The hyperfine ground state of an organic radical with 17 nuclei

A spin 1/2, S₁, has H = Σ A S₁·I (model values, MHz) with 2 × ¹H (I = 1/2, A = 40), 9 × ²H (I = 1, A = 24), 3 × ¹H (I = 1/2, A = 15), 1 × ¹⁹F (I = 1/2, A = 10), 1 × ¹H (I = 1/2, A = −20) and 1 × ¹³C (I = 1/2, A = −50). Bound the lowest energy E₀.

Bounds are rounded outwards (lower ones down, upper ones up), term by term in the sums for δ. Errors come from the printed bounds.

E₀ is at least the sum of the minima of H's parts, and for spins a ≤ b a dot product lies between −a(b+1) and ab. Nucleus by nucleus, E₀ ≥ −2×40×(1/2)×(1/2 + 1) − 9×24×(1/2)×(1 + 1) − 3×15×(1/2)×(1/2 + 1) − 10×(1/2)×(1/2 + 1) − 20×(1/2)×(1/2) − 50×(1/2)×(1/2) = −334.75.

Call the groups' total spins S₂ to S₇. A star of bonds has no sign problem, so by Perron–Frobenius the ground state has each at its largest size, K = 2×1/2 = 1 for S₂, 9×1 = 9 for S₃, 3×1/2 = 3/2 for S₄, 1/2 for S₅, 1/2 for S₆ and 1/2 for S₇. Lieb–Mattis gives its total spin, S = |1 + 9 + 3/2 + 1/2 − 1/2 − 1/2 − 1/2| = 21/2. The collinear state gives E₀ ≤ −(1/2)×(40×1 + 24×9 + 15×3/2 + 10×1/2 + 20×1/2 + 50×1/2) = −159.25, and group by group E₀ ≥ −40×(1/2)×(1 + 1) − 24×(1/2)×(9 + 1) − 15×(1/2)×(3/2 + 1) − 10×(1/2)×(1/2 + 1) − 20×(1/2)×(1/2) − 50×(1/2)×(1/2) = −203.75.

Slice the couplings into nested layers, each with one coupling to a sum of spins S(…):
  16 S₁·S₂ ≥ −16×(1/2)×(1 + 1) = −16
  9 S₁·S(2,3) ≥ −9×(1/2)×(10 + 1) = −49.5
  5 S₁·S(2,3,4) ≥ −5×(1/2)×(23/2 + 1) = −31.25
  10 S₁·S(2,3,4,5) ≥ −10×(1/2)×(12 + 1) = −65
  −20 S₁·S₆ ≥ −20×(1/2)×(1/2) = −5
  −50 S₁·S₇ ≥ −50×(1/2)×(1/2) = −12.5
So E₀ ≥ −179.25.

The negative couplings give at least −17.5, and the positive ones can be treated better. For spin 1/2 and A > 0 the ground state has every group up and the central spin down, mixed with single flip-flops. Its energy is −ΣAK/2 − δ, where the secular equation reads δ = Σ A²K/(2ΣAK + 2δ − A). Here 2ΣAK = 567 and A²K = 40²×1 = 1600, 24²×9 = 5184, 15²×3/2 = 337.5, 10²×1/2 = 50. The right side falls with δ, so upper and lower bounds alternate, starting from half the largest A:
  δ ≤ 20 gives δ ≥ 1600/567 + 5184/583 + 337.5/592 + 50/597 ≥ 2.82 + 8.89 + 0.57 + 0.08 = 12.36
  δ ≥ 12.36 gives δ ≤ 1600/551.72 + 5184/567.72 + 337.5/576.72 + 50/581.72 ≤ 2.91 + 9.14 + 0.59 + 0.09 = 12.73
  δ ≤ 12.73 gives δ ≥ 1600/552.46 + 5184/568.46 + 337.5/577.46 + 50/582.46 ≥ 2.896 + 9.119 + 0.584 + 0.085 = 12.684
  δ ≥ 12.684 gives δ ≤ 1600/552.368 + 5184/568.368 + 337.5/577.368 + 50/582.368 ≤ 2.897 + 9.121 + 0.585 + 0.086 = 12.689
So E₀ ≥ −17.5 − (567/4 + 12.689) = −171.939.

From above, couple spins of sizes a and b to c (a ⊗ b → c), step by step. In a coupled state Sᵢ acts as gᵢS(X) (projection theorem), with g = 1 at first. Joining X to Y adds the energy G times the product S(X)·S(Y), where G = Σ A gᵢgⱼ over the bonds between them:
  Align S(1,6,7) to 3/2: g = 1/3, inner bonds −20×0.25 − 50×0.25 = −17.5.
  Align S(2,3,4) to 23/2: g = 2/23 for spin 1, 3/23 for spin 3/2 and 18/23 for spin 9.
  S(1,6,7) with S(2,3,4), 3/2 ⊗ 23/2 → 10: product (110 − 3.75 − 143.75)/2 = −18.75, G = 40×(2/23)×(1/3) + 24×(1/3)×(18/23) + 15×(3/23)×(1/3) = 557/69, energy −13925/92; g scales by (3.75 − 18.75)/110 = −3/22 and 25/22.
  S(1,2,3,4,6,7) with S₅, 10 ⊗ 1/2 → 21/2: product (120.75 − 110 − 0.75)/2 = 5, G = 10×(−1/22) = −5/11, energy −25/11.
So E₀ ≤ −17.5 − 13925/92 − 25/11 < −171.13, with S = 21/2.

Diagonalizing 55 states certifies −171.894 ≤ E₀ ≤ −171.893 MHz. Measured from the upper end, and relative to the 12.643 that it gains below the collinear state, the errors are 1288% for nuclei, 252% for groups, 58% for layers, 0.36% for δ and 6.0% for the coupled state. At total Sᶻ = 21/2, ⟨Sᶻ⟩ ≈ −0.454 for S₁, 0.978 for S₂, 8.897 for S₃, 1.491 for S₄, 0.498 for S₅, −0.456 for S₆ and −0.455 for S₇, which add up to it apart from rounding.